Frustrating spins 1 on an octahedron

All 6 sites have spin s = 1. H = Σ J Sᵢ·Sⱼ over 12 bonds:
J = 1 on 1–3, 1–4, 1–5, 2–3, 2–5, 2–6
J = x on 1–2, 3–4, 3–6, 4–5, 4–6, 5–6
As x rises from 0, bound the first point x* at which the ground state's total spin changes.

Bounds are rounded outwards (lower ones down, upper ones up), and the intercepts and slopes of the states' lines are rounded up. Percentages come from the printed bounds.

Write H = A + xB. For x ≤ 0, Lieb–Mattis applies to the sublattices {1,2} and {3,4,5,6}, of spins 2×1 = 2 and 4×1 = 4, so S = 2. Let E be the lowest energy with S = 2, and F that of the other 6 sectors. Certified diagonalization (<0.1 s) gives, at x = 0:
S | multiplets | energy ≥ | slope ⟨B⟩ ≤
0 | 15 | −6.395 | −1.430
1 | 36 | −7.185 | 1.407
2 | 40 | −7.884 | 5.502
3 | 29 | −5.610 | 5.571
4 | 15 | −2.584 | 5.597
5 | 5 | 1.267 | 5.733
The one sector left out has energy ≥ 5.999.

Split B into solvable pieces, with S(…) summing spins:
  0.5 S(3,5)·S(4,6) ≥ −0.5×2×(2 + 1) = −3
  0.25 S(3,4,6)² ≥ 0; likewise S(4,5,6)²
  S₁·S₂ ≥ −1×(1 + 1) = −2
Pairs in several pieces get their full J: 2×0.5 = 1 on 3–4, 4–6 (and pairs equivalent by symmetry). Subtract the squares' s(s+1) terms, 1.5×2 = 3. So B ≥ −3 − 2 − 3 = −8. By Weyl, F ≥ −7.185 − 8x while E's state at x = 0 gives E ≤ −7.883 + 5.502x, so x* ≥ 0.698/13.502 ≥ 0.0516.

E and F are concave, so they lie above their chords and below their states' lines ⟨A⟩ + x⟨B⟩. The spin holds while one of E's lines is under F's chords, and has changed once one of F's lines is under E's chords. A coarse scan first finds the spin changed at x = 0.5, so start there.
x = 0.5: E ≥ −5.555 with line −6.89 + 2.673x, and F ≥ −7.292 (S = 0) with line −6.107 − 2.366x.
  −7.883 + 5.502x minus F's chord is −0.698 at 0 and 2.16 at 0.5, so x* ≥ 0.5×0.698/2.858 ≥ 0.122.
  S = 1's line from x = 0, −7.184 + 1.407x, minus E's chord is 0.7 at 0 and −0.9255 at 0.5, so x* ≤ 0.5×0.7/1.6255 ≤ 0.216.
x = 0.15: E ≥ −7.077 with line −7.861 + 5.234x, and F ≥ −6.992 (S = 1) with line −7.164 + 1.15x.
  [0, 0.15] is safe: at worst, at 0.15, −7.075 < −6.992.
  −7.861 + 5.234x minus F's chord is −0.0839 at 0.15 and 2.048 at 0.5, so x* ≥ 0.15 + 0.35×0.0839/2.1319 ≥ 0.163.
  −7.164 + 1.15x minus E's chord is 0.0855 at 0.15 and −1.034 at 0.5, so x* ≤ 0.15 + 0.35×0.0855/1.1195 ≤ 0.177.
x = 0.18: E ≥ −6.9206 with line −7.8482 + 5.1543x, and F ≥ −6.9582 (S = 1) with line −7.1526 + 1.0803x.
  −7.8482 + 5.1543x minus F's chord is −0.083055 at 0.15 and 0.037774 at 0.18, so x* ≥ 0.15 + 0.03×0.083055/0.120829 ≥ 0.1706.
  −7.1526 + 1.0803x minus E's chord is 0.086445 at 0.15 and −0.037546 at 0.18, so x* ≤ 0.15 + 0.03×0.086445/0.123991 ≤ 0.1710.

So 0.1706 ≤ x* ≤ 0.1710. The width is 0.23% of the lower end, and Weyl's bound reached 30% of that end. To first order in x, S = 1 would cross at (−7.185 + 7.884)/(5.502 − 1.407) ≈ 0.171. Classical spins start to cant near 0.157. Further diagonalization finds a ground state with S = 1 at x = 0.172; S = 0 at x = 0.5, 1, 1.5, 2, 3, 5 and 10.